Closed-form bounds for an 11-site piece of the square lattice in the Hubbard model

The sites, with one orbital each, lie on a square grid:

 1   2   3   4
 5   6   7   8   9
    10  11

The 14 nearest-neighbour bonds are 1–2–3–4, 5–6–7–8–9, 10–11, 1–5, 2–6, 3–7, 4–8, 6–10 and 7–11. The Hamiltonian is H = −t Σ hᵢⱼ + U Σ nᵢ↑nᵢ↓, where hᵢⱼ = Σσ (c†ᵢσ cⱼσ + h.c.) hops along a bond. Here t = 1 and U = 12, so energies are in units of t.

We bracket E₀, the lowest energy of this finite lattice model with 11 electrons, from the bond graph and its spectrum. Working figures are rounded, while bounds come from interval arithmetic.

Bounds are rounded outwards (lower ones down, upper ones up), and working figures to the nearest. Gaps and percentages come from the printed bounds, and a percentage after “at least” is rounded down.

The graph is bipartite, with the six sites 2, 4, 5, 7, 9 and 10 on one sublattice and five on the other, so by Lieb's theorem the ground state has spin 1/2. Its adjacency matrix A has three zero eigenvalues, and the others are ±x, where y = x² solves y⁴ − 14y³ + 57y² − 82y + 33 = 0. So x = 2.866999, 1.795343, 1.379237 and 0.809176. Dropping the repulsion gives E₀ ≥ −2Σx ≥ −13.702.

At half filling the repulsion equals 6Σ(nᵢ − 1)². Shared equally among each site's bonds, it leaves 14 dimers, whose lowest states are singlets at w/2 − √(w²/4 + 4), with w the mean of 12/degree over the two ends.

degrees | bonds | w | energy ≥
1 and 3 | 1 | 8 | −0.4722
2 and 2 | 2 | 6 | −0.6056
2 and 3 | 3 | 5 | −0.7016
2 and 4 | 3 | 9/2 | −0.7604
3 and 3 | 1 | 4 | −0.8285
3 and 4 | 3 | 7/2 | −0.9076
4 and 4 | 1 | 3 | −1.0000

These add up to −10.6207. Give each site all of its repulsion and half of each hop. Its d neighbours act as one orbital with hopping √d/2, so that star's lowest energy is 3 − √(9 + d). With one of degree 1, five of degree 2, three of degree 3 and two of degree 4, E₀ ≥ −0.1623 − 5×0.3167 − 3×0.4642 − 2×0.6056 = −4.3496.

Langer and Mattis's bound splits H − 33 by spin, into two copies of Tσ + 3Σsᵢ(nᵢσ − ½), where Tσ is one spin's hopping and sᵢ = 2nᵢ,−σ − 1 = ±1 is conserved. With s the diagonal matrix of those signs, each is at least −½tr√(A² + 9 − 3(As + sA)). Changing sign on one sublattice reverses only the last term, so by concavity it can be dropped:
E₀ ≥ 33 − tr√(A² + 9) ≈ 33 − 2(4.1497 + 3.4962 + 3.3019 + 3.1072) − 3×3 = −4.1100, and the certified bound is E₀ ≥ −4.110.

For upper bounds, let the two spins fill the negative levels of −A with opposite staggered potentials ±Δ. At Δ = 5.8, with ω = √(x² + Δ²), each eigenvalue ±x contributes −x²/ω to the hopping energy and Δ/ω to the total staggered moment.

x | eigenvalues | ω | x²/ω | Δ/ω
2.866999 | 2 | 6.46991 | 1.27045 | 0.89646
1.795343 | 2 | 6.07151 | 0.53088 | 0.95528
1.379237 | 2 | 5.96174 | 0.31908 | 0.97287
0.809176 | 2 | 5.85617 | 0.11181 | 0.99041
0.000000 | 3 | 5.80000 | 0.00000 | 1.00000

The hopping energy is −4.46444, and the moment per site is m = 0.966367. Each site's double occupancy is (1 − mᵢ²)/4, and uneven moments only lower the total, so this spin-density wave's repulsion is at most 33(1 − m²) ≈ 2.18245, and E₀ ≤ −2.281. A self-consistent unrestricted determinant reaches −2.286, with |n↑ − n↓| = 0.99 (9), 0.97 (1, 4, 5, 10, 11), 0.96 (2, 3, 8) and 0.95 (6, 7) on the sites in brackets.

A product of singlets puts the two-electron ground state on 1–5, 3–4, 6–10, 7–11 and 8–9 (6 − √40 = −0.3246 each), and leaves one electron on site 2. The other nine bonds average to zero, so E₀ ≤ −1.622.

With the unrestricted determinant, −4.110 ≤ E₀ ≤ −2.286, a gap of 80% of that state's binding energy from separate sites. A Lanczos vector over 213,444 determinants reaches −2.884, so at least 32% of that gap is on the upper side. Redoing the closed-form constructions at other U gives:

U | E₀ ≥ | ≤ spin-density wave | ≤ product of singlets | gap to the best of these
0.5 | −12.747 | −12.442 | −8.827 | 2.5%
1 | −11.879 | −11.226 | −7.807 | 5.8%
2 | −10.385 | −9.009 | −6.180 | 15%
4 | −8.163 | −5.950 | −4.142 | 37%
8 | −5.541 | −3.335 | −2.360 | 66%
16 | −3.236 | −1.727 | −1.231 | 87%